Barta's bound for the XXZ model on a 14-site fragment of the simple cubic lattice

For 14 spins 1/2, H = Σ (SᵢˣSⱼˣ + SᵢʸSⱼʸ + 2 SᵢᶻSⱼᶻ) over 22 bonds: 1–3, 2–3, 2–5, 2–9, 3–4, 3–6, 3–10, 4–7, 4–11, 5–6, 5–12, 6–7, 6–8, 6–13, 7–14, 9–10, 9–12, 10–11, 10–13, 11–14, 12–13, 13–14. Bound the lowest energy E with total Sᶻ = 0, and the step from E to the lowest energy with Sᶻ = 1.

Bounds are rounded outwards (lower ones down, upper ones up) unless marked “about”, and the stars' minima are rounded down. Errors and the step's range come from the printed bounds.

Rotating the sublattice {1,2,4,6,10,12,14} by π about z (Marshall) makes every exchange element −1/2, so E ≥ min Hψ/ψ for any ψ > 0 on the 3432 configurations with 7 spins down. If a counts antiparallel bonds, ψ = 1 has Hψ/ψ = 11 − 1.5a. As a is at most 22 and averages 22×2×7×7/(14×13) = 154/13, −22 ≤ E ≤ −6.769.

Take ψ = tᵃ with t = 1.39. Exchanging an antiparallel bond's spins adds −½t^(the change in a) to the diagonal energy. The worst configuration at each a:
a | configurations | down spins of the worst | Hψ/ψ
22 | 2 | {3,5,7,8,9,11,13} | −11 − ½(10t⁻⁴ + 4t⁻⁵ + 5t⁻⁶ + 2t⁻⁷ + t⁻⁸) ≥ −13.208
20 | 2 | {1,3,5,7,9,11,13} | −9 − ½(13t⁻⁴ + 6t⁻⁵ + t⁻⁶) ≥ −11.389
18 | 40 | {3,5,6,7,9,11,13} | −7 − ½(t⁴ + 5t⁻² + 2t⁻³ + 7t⁻⁴ + 3t⁻⁵) ≥ −11.760
17 | 12 | {3,5,7,8,9,11,12} | −6 − ½(t⁵ + t⁻¹ + 6t⁻² + t⁻³ + 4t⁻⁴ + t⁻⁵ + 3t⁻⁶) ≥ −11.534
16 | 110 | {1,5,6,7,9,11,13} | −5 − ½(t⁴ + 2t² + 2 + 5t⁻² + 4t⁻³ + 2t⁻⁴) ≥ −12.106
15 | 144 | {3,5…9,11} | −4 − ½(t⁷ + 2 + 5t⁻² + 3t⁻³ + 4t⁻⁴) ≥ −12.401
14 | 460 | {5…9,11,13} | −3 − ½(t⁸ + 2 + 5t⁻² + 4t⁻³ + 2t⁻⁴) ≥ −13.275
13 | 420 | {1,5…9,11} | −2 − ½(t⁵ + t⁴ + t² + 4 + 2t⁻¹ + 4t⁻²) ≥ −11.182
12 | 702 | {3,4,5,8,9,10,11} | −1 − ½(t⁶ + 2t⁴ + 4 + 4t⁻² + t⁻⁴) ≥ −11.509
11 | 668 | {3…9} | −½(t⁷ + 2t⁴ + t + 2 + t⁻¹ + 3t⁻² + t⁻⁴) ≥ −11.711
10 | 420 | {1,2,3,4,10,11,12} | 1 − ½(t⁸ + 2t⁴ + t² + 1 + 2t⁻¹ + 2t⁻² + t⁻⁴) ≥ −12.538
9 | 296 | {1,2,3,5,6,10,13} | 2 − ½(t⁶ + t⁴ + 2t³ + 3t² + 2t) ≥ −10.447
8 | 106 | {2,3,4,8,9,10,11} | 3 − ½(t⁶ + 5t⁴ + 2t²) ≥ −11.871
7 | 44 | {1…7} | 4 − ½(t⁷ + t⁵ + 4t⁴ + t²) ≥ −12.040
6 | 6 | {1,2,3,4,9,10,11} | 5 − ½(t⁸ + t⁶ + 4t⁴) ≥ −13.040
So E ≥ −13.275. Raising t worsens the row a = 14, and lowering it a = 22. Numerically, those values of a hold 1.5% and 76% of the true state's weight.

For comparison, a star of d bonds with Sᶻ = m has its lowest level at −Δ/4 − ½√((d+1)²/4 + (Δ² − 1)m²) if |m| ≤ (d − 1)/2, where Δ = 2 is the zz coupling. Its polarized states, at Δd/4, lie higher. H is the sum of the stars of 1, 3, 4 and 5 bonds around {1,2,4,6,10,12,14}, with the minima −0.5 − 2/4, −0.5 − ½√(2² + 3×1²), −0.5 − ½√(2.5² + 3×1.5²) and −0.5 − ½√(3² + 3×2²), so E ≥ −1 − 4×1.823 − 2.303 − 2.792 = −13.387.

The eigenvector certifies −12.15536 ≤ E ≤ −12.15535. Barta's and Rayleigh's bounds, each optimized, with parameters counted after symmetry and errors relative to that upper end:
  tᵃ (1 parameter): −13.219 (8.8%) and −11.512 (5.3%)
  a factor per bond (9 parameters): −12.904 (6.2%) and −11.768 (3.2%)
  + pairs at distance 2 (20 parameters, 0.2 s): −12.369 (1.8%) and −11.990 (1.4%)
  + all pairs (26 parameters, 0.2 s): −12.286 (1.1%) and −12.067 (0.73%)
Rayleigh's best t is about 1.818, and at its unrounded value Barta's bound is about −94.5.

With 6 spins down, such functions give [−11.416, −11.111]. So by them alone the step lies between −11.416 + 12.067 = 0.651 and −11.111 + 12.286 = 1.175. That sector's eigenvector certifies [−11.21183, −11.21182], and the two eigenvectors narrow the difference to [0.94352, 0.94354].